Three-index conditions on a few orbitals: GaH₃⁻, (7e, 7o)

The model geometry is C3v, with these bond lengths in Å: each Ga–H 1.62. Angle: H1–Ga–H2 112°. H is the Coulomb Hamiltonian of 7 electrons in the 7 natural orbitals of a ²A′ CASSCF/cc-pVDZ solution, with 14 inner orbitals (10 a′, 4 a″) kept full. This finite model is defined by its integrals in double precision, and its lower bounds say nothing about the continuum.

Orbitals (Cs labels; main atomic weights):
1 (a′): σ(Ga–H); H 1s 50%, Ga 4s 47%
2 (a′): σ(Ga–H1); H1 1s 41%, Ga 4p 38%
3 (a″): σ(Ga–H2, Ga–H3); H2/H3 1s 62%, Ga 4p 38%
4 (a′): on Ga; Ga 4p 80%, Ga 4s 13%
5 (a′): σ*(Ga–H); H 1s 44%, Ga 4s 37%
6 (a′): σ*(Ga–H1); Ga 4p 57%, H1 1s 24%
7 (a″): σ*(Ga–H2, Ga–H3); Ga 4p 57%, H2/H3 1s 36%

The determinant Φ with occupations |2221000⟩ and unpaired spins up lies at −1924.9130 hartree. E is H's lowest doublet eigenvalue, in millihartree (mEh) from there, and −E will be called the correlation energy. On which orbitals must T1 and T2′ be imposed to mend the DQG lower bound?

Energy bounds are rounded outwards (lower ones down, upper ones up). The gaps and percentages that follow come from the printed numbers.

⟨H⟩ is linear in the one- and two-electron density matrices (the moments), so its minimum under conditions that every state obeys is a lower bound, here certified in interval arithmetic. The minimizing moments are called the optimum. With annihilators a, occupations n = a†a and their total N, ⟨B†B⟩ ≥ 0 for any linear combination B of monomials aa (D), a†a† (Q) or a†a (G). For aaa (T1) or a†aa (T2), the three-electron terms cancel in ⟨B†B + BB†⟩ ≥ 0. T2′ is ⟨B†B + CC†⟩ ≥ 0, where C is of type a†aa and B adds single annihilators to it. With S_z = S = 1/2, the sum rules are ⟨X(N↑ − 4)⟩ = ⟨X(N↓ − 3)⟩ = ⟨XS₊⟩ = 0 for X = 1 or a†a.

Full CI (404 ²A′ functions) gives a state Ψ with the leading weights |2221000⟩ 0.964, |1121110⟩ 0.0039, |1211101⟩ 0.0039, |2111101⟩ 0.0031, |2021020⟩ 0.0029, |2201002⟩ 0.0029 and occupations 1.984, 1.973, 1.973, 1.001, 0.031, 0.019, 0.019. Ψ proves E ≤ −42.7599 and is numerically exact, so a lower bound's gap to that is its own slack. DQG gives E ≥ −46.59 in 0.8 s, a gap of 3.8301 mEh, or 9.0% of the correlation energy.

Restricted to k orbitals, T1 and T2′ are matrices with one row for each operator, or C(2k,3) + 2k C(2k,2) + 2k rows. The DQG optimum, with (uncertified) occupations 1.979, 1.971, 1.971, 1.003, 0.031, 0.022, 0.022, violates them by over 10⁻⁵ on 2 of the 21 pairs, 15 of the 35 triples and 33 of the 35 quadruples of orbitals. An eigenvalue is the least value of a condition's mean square over B with coefficients of norm 1. Each line below adds the conditions on one of the most violated sets to DQG, or on all sets of a size at once, as separate matrices.
orbitals | rows | lowest eigenvalue | E ≥ | DQG gap closed
{4,5} | 32 | −0.00079 | −46.59 | 0%
{1,2} | 32 | −0.00032 | −46.59 | 0%
{1,4,5} | 116 | −0.0027 | −46.43 | 4.2%
{1,2,3} | 116 | −0.0018 | −46.58 | 0.3%
{1,4,6} | 116 | −0.0012 | −46.59 | 0%
{1,2,4,5} | 288 | −0.0028 | −46.32 | 7.0%
{1,3,4,5} | 288 | −0.0028 | −46.41 | 4.7%
{1,4,5,6} | 288 | −0.0028 | −46.36 | 6.0%
{1,4,5,7} | 288 | −0.0028 | −46.41 | 4.7%
all pairs | 672 | – | −46.59 | 0%
all triples | 4060 | – | −46.37 | 5.7%

Now grow the best of those quadruples, 1 [σ(Ga–H)], 2 [σ(Ga–H1)], 4 [on Ga] and 5 [σ*(Ga–H)], by adding each time the orbital that exposes the lowest eigenvalue. The DQG optimum violates T1 on the set. Take B₁ = a₅↓a₄↑a₁↓ and B₂ = a₄↓a₄↑a₁↓ (braces are anticommutators).
rounded mean of | Ψ | DQG
{B₁†, B₁} = n₁↓n₄↑n₅↓ + (1−n₁↓)(1−n₄↑)(1−n₅↓) = 1 − n₁↓ − n₄↑ − n₅↓ + n₁↓n₄↑ + n₁↓n₅↓ + n₄↑n₅↓ | 0.0108 | 0.0087
{B₂†, B₂} = n₁↓n₄↑n₄↓ + (1−n₁↓)(1−n₄↑)(1−n₄↓) | 0.0022 | 0.0021
{B₁†, B₂} = [n₁↓n₄↑ − (1−n₁↓)(1−n₄↑)]a†₅↓a₄↓ = −(1 − n₁↓ − n₄↑)a†₅↓a₄↓ | −0.0047 | −0.0050
In the last column the cross term's size exceeds the Cauchy–Schwarz limit √(0.0087×0.0021) = 0.0043. For B = B₁ + 2B₂, ⟨B†B + BB†⟩ = 0.0087 + 4×0.0021 − 4×0.0050 = −0.0029, against 0.0008 in Ψ.
The DQG optimum violates T2′ on the set. Take B₁ = a†₂↓a₂↑a₁↑ and B₂ = a†₁↓a₂↑a₁↑.
rounded mean of | Ψ | DQG
{B₁†, B₁} = n₁↑n₂↑(1−n₂↓) + (1−n₁↑)(1−n₂↑)n₂↓ = n₂↓ + n₁↑n₂↑ − n₁↑n₂↓ − n₂↑n₂↓ | 0.00328 | 0.00252
{B₂†, B₂} = n₁↑(1−n₁↓)n₂↑ + (1−n₁↑)n₁↓(1−n₂↑) | 0.00338 | 0.00136
{B₁†, B₂} = −[n₁↑n₂↑ − (1−n₁↑)(1−n₂↑)]a†₁↓a₂↓ = (1 − n₁↑ − n₂↑)a†₁↓a₂↓ | −0.00247 | −0.00218
In the last column the cross term's size exceeds the Cauchy–Schwarz limit √(0.00252×0.00136) = 0.00185. For B = B₁ + B₂, ⟨B†B + BB†⟩ = 0.00252 + 0.00136 − 2×0.00218 = −0.00048, against 0.00172 in Ψ. With 288 rows on {1,2,4,5} (1.1 s), E ≥ −46.32: 7.0% of the DQG gap is closed.

Adding orbital 3, 6 or 7 would expose an eigenvalue of −0.0021, −0.0047 or −0.0016, so 6 [σ*(Ga–H1)] is next. The previous optimum violates T1 on the enlarged set. Take B₁ = a₅↑a₂↓a₁↓ and B₂ = a₆↑a₂↓a₁↓.
rounded mean of | Ψ | optimum
{B₁†, B₁} = n₁↓n₂↓n₅↑ + (1−n₁↓)(1−n₂↓)(1−n₅↑) = 1 − n₁↓ − n₂↓ − n₅↑ + n₁↓n₂↓ + n₁↓n₅↑ + n₂↓n₅↑ | 0.0060 | 0.0061
{B₂†, B₂} = n₁↓n₂↓n₆↑ + (1−n₁↓)(1−n₂↓)(1−n₆↑) | 0.0019 | 0.0003
{B₁†, B₂} = [n₁↓n₂↓ − (1−n₁↓)(1−n₂↓)]a†₅↑a₆↑ = −(1 − n₁↓ − n₂↓)a†₅↑a₆↑ | −0.0031 | −0.0028
In the last column the cross term's size exceeds the Cauchy–Schwarz limit √(0.0061×0.0003) = 0.0014. For B = B₁ + 2B₂, ⟨B†B + BB†⟩ = 0.0061 + 4×0.0003 − 4×0.0028 = −0.0039, against 0.0012 in Ψ.
The previous optimum violates T2′ on the enlarged set. Take B₁ = a†₁↓a₅↓a₂↑, B₂ = a†₂↓a₅↓a₂↑, B₃ = a†₁↓a₆↓a₁↑ and B₄ = a†₂↓a₆↓a₂↑, with {B₂†, B₃} = 0.
rounded mean of | Ψ | optimum
{B₁†, B₁} = (1−n₁↓)n₂↑n₅↓ + n₁↓(1−n₂↑)(1−n₅↓) = n₁↓ − n₁↓n₂↑ − n₁↓n₅↓ + n₂↑n₅↓ | 0.00908 | 0.00815
{B₂†, B₂} = n₂↑(1−n₂↓)n₅↓ + (1−n₂↑)n₂↓(1−n₅↓) | 0.00558 | 0.00319
{B₃†, B₃} = n₁↑(1−n₁↓)n₆↓ + (1−n₁↑)n₁↓(1−n₆↓) | 0.00506 | 0.00310
{B₄†, B₄} = n₂↑(1−n₂↓)n₆↓ + (1−n₂↑)n₂↓(1−n₆↓) | 0.00525 | 0.00301
{B₁†, B₂} = −[n₂↑n₅↓ − (1−n₂↑)(1−n₅↓)]a†₂↓a₁↓ = (1 − n₂↑ − n₅↓)a†₂↓a₁↓ | −0.00247 | −0.00204
{B₁†, B₃} = [(1−n₁↓) + n₁↓]a†₂↑a†₅↓a₆↓a₁↑ = a†₂↑a†₅↓a₆↓a₁↑ | −0.00350 | −0.00384
{B₁†, B₄} = −[n₂↑ + (1−n₂↑)]a†₂↓a†₅↓a₆↓a₁↓ = −a†₂↓a†₅↓a₆↓a₁↓ | 0.00347 | 0.00364
{B₂†, B₄} = [n₂↑(1−n₂↓) − (1−n₂↑)n₂↓]a†₅↓a₆↓ = (n₂↑ − n₂↓)a†₅↓a₆↓ | 0.00036 | 0.00083
{B₃†, B₄} = [n₆↓ + (1−n₆↓)]a†₁↑a†₂↓a₂↑a₁↓ = a†₁↑a†₂↓a₂↑a₁↓ | −0.00254 | −0.00146
For B = 3B₁ + 2B₂ + 2B₃ − 3B₄, the last column gives ⟨B†B + BB†⟩ = 9×0.00815 + 4×0.00319 + 4×0.00310 + 9×0.00301 − 12×0.00204 − 12×0.00384 − 18×0.00364 − 12×0.00083 + 12×0.00146 = −0.00292, against 0.06359 in Ψ. With 580 rows on {1,2,4,5,6} (4.1 s), E ≥ −45.03: 41% of the DQG gap is closed.

Adding orbital 3 or 7 would expose an eigenvalue of −0.0032 or −0.0028, so 3 [σ(Ga–H2, Ga–H3)] is next. The previous optimum violates T1 on the enlarged set. Take B₁ = a₅↓a₃↓a₁↓, B₂ = a₆↓a₃↓a₁↓, B₃ = a₅↓a₃↓a₂↓ and B₄ = a₆↓a₃↓a₂↓.
rounded mean of | Ψ | optimum
{B₁†, B₁} = n₁↓n₃↓n₅↓ + (1−n₁↓)(1−n₃↓)(1−n₅↓) = 1 − n₁↓ − n₃↓ − n₅↓ + n₁↓n₃↓ + n₁↓n₅↓ + n₃↓n₅↓ | 0.00558 | 0.00565
{B₂†, B₂} = n₁↓n₃↓n₆↓ + (1−n₁↓)(1−n₃↓)(1−n₆↓) | 0.00529 | 0.00560
{B₃†, B₃} = n₂↓n₃↓n₅↓ + (1−n₂↓)(1−n₃↓)(1−n₅↓) | 0.00371 | 0.00499
{B₄†, B₄} = n₂↓n₃↓n₆↓ + (1−n₂↓)(1−n₃↓)(1−n₆↓) | 0.00187 | 0.00311
{B₁†, B₂} = [n₁↓n₃↓ − (1−n₁↓)(1−n₃↓)]a†₅↓a₆↓ = −(1 − n₁↓ − n₃↓)a†₅↓a₆↓ | 0.00312 | 0.00350
{B₁†, B₃} = [n₃↓n₅↓ − (1−n₃↓)(1−n₅↓)]a†₁↓a₂↓ = −(1 − n₃↓ − n₅↓)a†₁↓a₂↓ | 0.00000 | 0.00037
{B₁†, B₄} = [n₃↓ + (1−n₃↓)]a†₁↓a†₅↓a₆↓a₂↓ = a†₁↓a†₅↓a₆↓a₂↓ | −0.00308 | −0.00320
{B₂†, B₃} = [n₃↓ + (1−n₃↓)]a†₁↓a†₆↓a₅↓a₂↓ = a†₁↓a†₆↓a₅↓a₂↓ | −0.00347 | −0.00396
{B₂†, B₄} = [n₃↓n₆↓ − (1−n₃↓)(1−n₆↓)]a†₁↓a₂↓ = −(1 − n₃↓ − n₆↓)a†₁↓a₂↓ | −0.00171 | −0.00075
{B₃†, B₄} = [n₂↓n₃↓ − (1−n₂↓)(1−n₃↓)]a†₅↓a₆↓ = −(1 − n₂↓ − n₃↓)a†₅↓a₆↓ | 0.00000 | 0.00045
For B = B₁ − B₂ − B₃ + B₄, the last column gives ⟨B†B + BB†⟩ = 0.00565 + 0.00560 + 0.00499 + 0.00311 − 2×0.00350 − 2×0.00037 − 2×0.00320 − 2×0.00396 + 2×0.00075 − 2×0.00045 = −0.00211, against 0.00053 in Ψ.
The previous optimum violates T2′ on the enlarged set. Take B₁ = a†₃↑a₃↓a₂↓ and B₂ = a†₃↑a₃↓a₁↓.
rounded mean of | Ψ | optimum
{B₁†, B₁} = n₂↓(1−n₃↑)n₃↓ + (1−n₂↓)n₃↑(1−n₃↓) = n₃↑ − n₂↓n₃↑ + n₂↓n₃↓ − n₃↑n₃↓ | 0.0029 | 0.0020
{B₂†, B₂} = n₁↓(1−n₃↑)n₃↓ + (1−n₁↓)n₃↑(1−n₃↓) | 0.0026 | 0.0010
{B₁†, B₂} = [(1−n₃↑)n₃↓ − n₃↑(1−n₃↓)]a†₂↓a₁↓ = −(n₃↑ − n₃↓)a†₂↓a₁↓ | 0.0025 | 0.0019
In the last column the cross term's size exceeds the Cauchy–Schwarz limit √(0.0020×0.0010) = 0.0014. For B = B₁ − B₂, ⟨B†B + BB†⟩ = 0.0020 + 0.0010 − 2×0.0019 = −0.0008, against 0.0005 in Ψ. With 1,024 rows on {1,2,3,4,5,6} (6.6 s), E ≥ −44.373: 58% of the DQG gap is closed.

Orbital 7 [σ*(Ga–H2, Ga–H3)] comes last. With 1,652 rows on {1,2,3,4,5,6,7} (17 s), E ≥ −42.7822: 99.4% of the DQG gap is closed, and 0.0223 mEh (0.052% of the correlation energy) is left.

So 6 of the 7 orbitals, with 62% of the rows, bring 58% of what all 7 gain.